Heat-bath dynamics of the paths of a 4-state Markov chain

A doubly infinite sequence of the letters a, b, c, d is a stationary Markov chain, whose transition matrix is [[2,3,1,0], [2,1,3,0], [1,2,0,3], [2,1,1,2]]/6. At rate 1 each site is redrawn given all the others. Bound the generator's gap Δ in equilibrium.

All bounds are rounded outwards (lower ones down, upper ones up). The percentage width comes from the printed bounds, as does the percentage after “at least”, which is rounded down.

Minus the generator is H = Σhᵢ, with projectors hᵢ = 1 − (conditional average over site i). In each context, with a dot for that site, the odds of a:b:c:d are
4:6:1:0 in a·a
6:3:2:0 in a·b
2:9:0:0 in a·c
4:2:3:0 in b·a
6:1:6:0 in b·b
2:3:0:0 in b·c
1:2:0:3 in c·a
3:2:0:3 in c·b
1:6:0:3 in c·c
4:2:1:4 in d·a
6:1:2:2 in d·b
2:3:0:2 in d·c
0:0:3:4 in d·d
Elsewhere its value is forced.
The moves connect all fillings of 4 or more sites, so only constants are invariant.

Path coupling gives Δ ≥ κ if a one-site difference between two copies always heals faster, by κ, than it spreads. The same update rule extends to forbidden configurations, so the copies may pass through those. The difference heals at rate 1, and spreads at the total variation by which it shifts a neighbour's law. When the site beyond is a, b, c, d, that is:
difference | left | right | worst total
a/b | 3/11, 17/117, 5/24, 3/11 | 32/99, 40/143, 12/55, 0 | 59/99
a/c | 3/11, 17/45, 4/15, 19/77 | 1/2, 3/8, 3/10, 1 | 62/45
a/d | 10/11, 2/3, 1/2, 6/11 | 4/11, 2/11, 30/77, 4/7 | 114/77
b/c | 6/11, 34/65, 7/20, 34/77 | 11/18, 57/104, 3/10, 1 | 17/11
b/d | 9/11, 7/13, 5/8, 7/11 | 4/11, 40/143, 2/7, 4/7 | 107/77
c/d | 1, 1, 7/10, 5/7 | 19/66, 31/88, 13/70, 3/7 | 10/7
So κ = 1 − 17/11 = −6/11, which fails.

H² is H plus anticommutators, and only nearby ones can be negative. They obey {hᵢ,hⱼ} ≥ −c(hᵢ + hⱼ), with c the largest canonical correlation below 1 between the two sites, given the rest. The leading cases, one for each nonzero value:
context | joint weights | c²
a··a | [[8,12,2,0], [12,6,9,0], [2,4,0,6], [0,0,0,0]] | 3993x² − 2387x + 224 = 0, x = 0.481
a··b | [[12,6,4,0], [18,3,18,0], [3,2,0,3], [0,0,0,0]] | 17303x² − 8393x + 612 = 0, x = 0.396
a··c | [[4,18,0,0], [6,9,0,0], [1,6,0,3], [0,0,0,0]] | 33275x² − 10395x + 432 = 0, x = 0.263
b··a | [[8,12,2,0], [4,2,3,0], [6,12,0,18], [0,0,0,0]] | 57915x² − 27509x + 1888 = 0, x = 0.392
b··b | [[12,6,4,0], [6,1,6,0], [9,6,0,9], [0,0,0,0]] | 507x² − 224x + 12 = 0, x = 0.379
c··a | [[4,6,1,0], [8,4,6,0], [0,0,0,0], [12,6,3,12]] | 32670x² − 10417x + 656 = 0, x = 0.232
c··d | [[0,0,1,0], [0,0,6,0], [0,0,0,0], [0,0,3,4]] | 2/5
d··a | [[8,12,2,0], [4,2,3,0], [2,4,0,6], [8,4,2,8]] | 0.275
d··b | [[12,6,4,0], [6,1,6,0], [3,2,0,3], [12,2,4,4]] | 0.210
d··d | [[0,0,6,0], [0,0,9,0], [0,0,0,6], [0,0,6,8]] | 29/49
So c ≤ 0.77: H² ≥ (1 − 2c)H has coefficient −0.54 and fails.

The transfer matrix on a, b, c, d is [[2,3,1,0], [2,1,3,0], [1,2,0,3], [2,1,1,2]]/6. From (x − 1)(54x³ + 9x² − 3x + 1) = 0 its top eigenvalue is 1, with left vector (36, 37, 28, 21) and right (1, 1, 1, 1). So P(aa) = 6/61, P(ab) = 9/61, P(ac) = 3/61, P(ba) = 37/366, P(bb) = 37/732, P(bc) = 37/244, P(ca) = 7/183, P(cb) = 14/183, P(cd) = 7/61, P(da) = 7/122, P(db) = 7/244, P(dc) = 7/244, P(dd) = 7/122.

Upper bounds. A test function Σₓe^(ikx)uₓ gives Δ ≤ f/S, its Dirichlet form over its variance, per site. Below, [w] is 1 where the string w occurs and 0 elsewhere. For u = [c] at k = π, f sums probability × rate × |change|² over one direction of each move that contributes: a(c→a)a 1/122 × 4/11 × 1; a(c→a)b 1/61 × 6/11 × 1; a(c→b)a 1/122 × 6/11 × 1; a(c→b)b 1/61 × 3/11 × 1; b(c→a)a 37/1464 × 4/9 × 1; b(c→a)b 37/732 × 6/13 × 1; b(c→b)a 37/1464 × 2/9 × 1; b(c→b)b 37/732 × 1/13 × 1; d(c→a)a 7/1464 × 4/11 × 1; d(c→a)b 7/732 × 6/11 × 1; d(c→b)a 7/1464 × 2/11 × 1; d(c→b)b 7/732 × 1/11 × 1; d(d→c)a 7/366 × 1/11 × 1; d(d→c)b 7/732 × 2/11 × 1; d(d→c)d 7/366 × 3/7 × 1. S is the Fourier sum of the covariances at all distances, and both come from unrounded values. The best few distinct bounds from each length of string, with k the best multiple of π/2 or π/3 for each u:
u | mean | covariance at distance 0, 1, … | k | S | f | Δ ≤
[c] | 14/61 | 658/3721, −196/3721, 371/33489 | π | 826/2501 | 0.0853 | 0.259
[d] | 21/122 | 0.143, 413/14884, 343/89304 | 0 | 0.202 | 0.0795 | 0.394
[b] − [c] | 9/122 | 0.527, −0.183, 0.0747 | π | 281/244 | 0.2725 | 0.237
[c] − [d] | 7/122 | 0.398, −665/7442, 0.0222 | π | 0.672 | 0.188 | 0.280
[bc] | 37/244 | 0.129, −0.0230, 0.00228 | π | 0.197 | 0.0911 | 0.463
[cd] | 7/61 | 378/3721, −49/3721, −161/44652 | π | 315/2501 | 257/4880 | 0.419
Optimizing u on 2, 3, 4, 5 sites (9, 28, 87, 271 parameters, 0.4 s) gives Δ ≤ 0.141, 0.120, 0.117, 0.117 at k = π.

Lower bounds. Let εₘ be the least nonzero level of m consecutive terms with the worst fixed boundary. Terms more than 1 apart commute, so their products are ≥ 0, and ‖h‖ ≤ 1. Squaring the block and adding its translates, as Knabe did, then gives Δ ≥ (mεₘ − 1)/(m − 1), which no length below makes positive. A semidefinite program also finds a γ for which H² − γH splits into positive m-term pieces and positive distant products, so Δ ≥ γ.
m | largest matrix | εₘ ≥ | that boundary | unknowns in the program | γ | seconds
2 | 13 | 0.2306 | d…d | 39 | fails (≈ −0.25) | 0.08
3 | 41 | 0.0762 | c…d | 516 | 0.0408 | 0.4
4 | 128 | 0.0106 | a…d | 5461 | 0.100 | 41
5 | 399 | 0.0246 | a…d | – | not run | 0.5

So 0.100 ≤ Δ ≤ 0.117, a width of 15% of the upper bound. The level ε₅ ≤ 0.0247, with 1, 8, 27, 42, 22% of its energy on successive terms, lies at least 75% below Δ: the ends put it inside the bulk gap.